Random isotopes in a harmonic edge-centred diamond lattice: the zero-point energy

Atoms of mass 1 on the infinite edge-centred diamond lattice (a B site divides each bond of a diamond lattice of A sites) have one displacement x each. An A site (1/3 of all) has 4 neighbours, and a B site has 2 neighbours. A bond costs ½K(x_i − x_j)², with K = 1. Independently, with probability 1/2, each A atom has its mass multiplied by 1/2.
Bound the quantum ground-state energy per atom, e, with ħ = 1.

Bounds and ranges, including those in percent, are rounded outwards (lower ends down, upper ends up). Gaps and other percentages come from the printed bounds.

Let ξ = 1 or 2 be the factor on an A atom's inverse mass, so that ξ_k = ⟨ξᵏ⟩ = 3/2, 5/2, 9/2, 17/2. With D the force-constant matrix in mass-weighted coordinates, e = ½ tr √D per atom. This is 0.757788 to 0.757887 if every ξ = 1, and 0.889673 to 0.889785 if every ξ = 2. It is jointly concave in the ξ's and, as a trace norm, jointly convex in their square roots. By Jensen's inequality, the uniform crystal with ξ = 3/2 gives e ≤ 0.82910, and that with ξ = 1.457 ≤ ⟨√ξ⟩² gives e ≥ 0.82335. With Φ the force constants, D has the spectrum of D′ = √Φ M⁻¹ √Φ, which is linear in the ξ's. Raising one ξ lowers D′^(−1/2), and with it the slope of e in any other, so e is also concave in the probability. Two pure domains thus give e ≥ 1/2 × 0.757788 + 1/2 × 0.889673 ≥ 0.82373.

At most μ₀ = 1 mode per atom can have ω > 0. The moments μ_k = tr Dᵏ per atom are sums over closed walks on the atoms. Staying has the weight 4/m on A and 2/m on B, and stepping along a bond −K/m. Using one A atom j times brings a factor ξ_j:
μ₁ = 4/3 + (4/3)ξ₁ = 10/3
μ₂ = 8/3 + (8/3)ξ₁ + (16/3)ξ₂ = 20
μ₃ = 16/3 + 8ξ₁ + 16ξ₂ + (64/3)ξ₃ = 460/3
μ₄ = 32/3 + (64/3)ξ₁ + (160/3)ξ₂ + (8/3)ξ₁² + (256/3)ξ₃ + (256/3)ξ₄ = 3874/3

Now 2e sums ω over the modes, and μ_k sums ω²ᵏ. By Hölder's inequality, e ≤ ½√(μ₀μ₁) ≤ 0.9129 and e ≥ ½√(μ₁³/μ₂) ≥ 0.6804. Polynomials that are nonnegative for ω ≥ 0 and have no odd power beyond ω, summed over the modes, do better:
(ω − 1.5)²(ω − 3)²(ω² + 9ω + 24.75) = ω⁶ − 27ω⁴ + 379.6875ω² − 820.125ω + 501.1875 ≥ 0, so 1640.25e ≤ 501.1875μ₀ + 379.6875μ₁ − 27μ₂ + μ₃, or e ≤ 0.8415.
ω(ω − 1.5)²(ω − 3)²(44ω³ + 396ω² + 1251ω + 1458) = 44ω⁸ − 1026ω⁶ + 8322.75ω⁴ − 33716.25ω² + 29524.5ω ≥ 0, so 59049e ≥ 33716.25μ₁ − 8322.75μ₂ + 1026μ₃ − 44μ₄, or e ≥ 0.7863.

Such polynomials with n double roots need the moments up to μ_2n, and the best roots are Gauss nodes. The moments are exact, from an expansion in the fluctuations of ξ with the listed number of terms.
n | μ_2n/μ_(2n−1) | terms | e ≥ | e ≤ | gap/upper bound | seconds from n − 1 to n
2 | 8.42 | 23 | 0.7869 | 0.8374 | 6.0% | 0.002
3 | 8.96 | 79 | 0.8108 | 0.8287 | 2.2% | 0.002
4 | 9.14 | 176 | 0.8151 | 0.8255 | 1.3% | 0.004
5 | 9.21 | 536 | 0.8208 | 0.8246 | 0.46% | 0.004
6 | 9.25 | 1154 | 0.82190 | 0.82424 | 0.28% | 0.007
8 | 9.30 | 6926 | 0.82320 | 0.82400 | 0.097% | 0.03
10 | 9.34 | 40472 | 0.82349 | 0.82390 | 0.050% | 0.2
12 | 9.37 | 233252 | 0.823646 | 0.823860 | 0.026% | 1
14 | 9.40 | 1324812 | 0.823726 | 0.823847 | 0.015% | 7
15 | 9.42 | 3615156 | 0.823748 | 0.823843 | 0.012% | 21
In all, 0.823748 ≤ e ≤ 0.823843.

The random mixture lies at most 0.014% above two pure domains. At other probabilities, with n = 14 or the domains for the lower bound:
probability | μ₁ | μ₂ | e ≥ | e ≤ | excess over domains
0.1 | 2.8 | 188/15 | 0.770976 (domains) | 0.771083 | at most 0.014%
0.25 | 3 | 46/3 | 0.790759 (domains) | 0.790873 | at most 0.015%
0.75 | 11/3 | 74/3 | 0.856701 (domains) | 0.856818 | at most 0.014%
0.9 | 58/15 | 412/15 | 0.876486 | 0.876597 | at most 0.013%